Entropy of multiple bonds with restricted valence on the square lattice

Each edge of the infinite square lattice has a bond order from 0 to 3, and the four orders at a vertex must sum to 0, 1, 2, 3 or 4. All such assignments have weight 1. Bound κ = lim Z^(1/N), where Z sums these weights on a rectangle of N vertices, with the outgoing edges free. The entropy per vertex is ln κ.

Bounds are rounded outwards (lower ones down, upper ones up), and the gaps between them come from the printed numbers.

Let λₙ and μₙ be the growth factors of Z per row on an open strip and on a cylinder, with rows of n vertices. Building Z column by column instead uses a matrix S that is symmetric, because the weights are mirror symmetric. Rayleigh's principle for S, with half of a strip as trial vector, gives κ^(n−m) ≥ λₙ/λₘ for even m < n, and tr Sⁿ gives κⁿ ≤ μₙ for even n (Calkin–Wilf).

Each growth factor is the top eigenvalue of a transfer matrix T, in which a row stands for the n edges that lead to the next. Rows equivalent under spatial symmetry form one class. Entry (i, j) sums the weights of all rows of class j that can follow one of class i. Rows that are forbidden, or that nothing can follow, are left out.

With no vertices a row is one free edge, so λ₀ = 4.
Strip of 1, on 0, 1, 2, 3: T = [13 10 6 3; 10 6 3 1; 6 3 1 0; 3 1 0 0] maps (43, 29, 16, 7) to (966, 659, 361, 158), so 966/43 ≤ λ₁ ≤ 659/29. Numerically, λ₁ ≈ 22.548.
Strip of 2, on 00, 01, 02, 03, 11, 12, 13, 22, 23, 33: T = [45 72 46 24 30 40 22 14 16 5; 36 53 32 15 20 25 12 8 8 2; 23 32 18 8 11 12 5 3 2 0; 12 15 8 5 4 3 2 0 0 0; 30 40 22 8 14 16 6 5 4 1; 20 25 12 3 8 8 2 2 1 0; 11 12 5 2 3 2 1 0 0 0; 14 16 6 0 5 4 0 1 0 0; 8 8 2 0 2 1 0 0 0 0; 5 4 0 0 1 0 0 0 0 0] maps (207, 149, 87, 40, 111, 67, 32, 42, 21, 11) to (32698, 23538, 13768, 6324, 17527, 10622, 5079, 6669, 3311, 1742), so 3311/21 ≤ λ₂ ≤ 6669/42. Numerically, λ₂ ≈ 158.06.
Cylinder of 2, joined both ways round, on 00, 01, 02, 03, 11, 12, 13, 22, 23, 33: T = [13 20 12 6 10 12 6 6 6 3; 10 16 9 4 6 9 4 3 4 1; 6 9 7 3 3 4 3 1 1 0; 3 4 3 3 1 1 1 0 0 0; 10 12 6 2 6 6 2 3 2 1; 6 9 4 1 3 4 1 1 1 0; 3 4 3 1 1 1 1 0 0 0; 6 6 2 0 3 2 0 1 0 0; 3 4 1 0 1 1 0 0 0 0; 3 2 0 0 1 0 0 0 0 0] maps (39, 29, 16, 7, 24, 15, 7, 11, 6, 4) to (1897, 1394, 798, 348, 1145, 722, 334, 553, 288, 199), so 1145/24 ≤ μ₂ ≤ 553/11. Numerically, μ₂ ≈ 48.473.

Each eigenvalue lies between a Rayleigh quotient and the largest ratio (Tv)ᵢ/vᵢ of a positive vector (Collatz–Wielandt), and what follows uses those enclosures unrounded, or the exact values. The table takes the best m, and gives the least gap so far in ln κ over the entropy, Δ ≈ 1.92 per vertex. The time at n = 5 includes finding μ₅.
n | m | κ ≥ | κ ≤ | gap/Δ | time
1 | 0 | 5.6371 | – | – | <0.01 s
2 | 0 | 6.2860 | 6.9623 | 5.3% | <0.01 s
3 | 2 | 6.8176 | – | 1.1% | <0.01 s
4 | 2 | 6.8299 | 6.8420 | 0.092% | <0.01 s
5 | 4 | 6.8392 | – | 0.021% | 0.02 s
6 | 4 | 6.83940 | 6.83963 | 0.0018% | 0.08 s
7 | 6 | 6.839547 | – | 0.00063% | 0.07 s
8 | 6 | 6.8395507 | 6.8395563 | 4.3×10⁻⁵% | 2 s
9 | 8 | 6.8395531 | – | 2.4×10⁻⁵% | 2 s

Parity matters here: λ₂/λ₁ = 7.010 exceeds κ and μ₃^(1/3) = 6.825 is below κ.

Altogether 6.8395531 ≤ κ ≤ 6.8395563, so 1.92272239 ≤ ln κ ≤ 1.92272287. With activities exp(∓0.002/2) for state 3, μ₈ gives κ ≤ 6.8390978 and κ ≤ 6.8400152. By convexity, with κ ≥ 6.8395531, its share ρ of the edges obeys 0.03328 ≤ ρ ≤ 0.03379.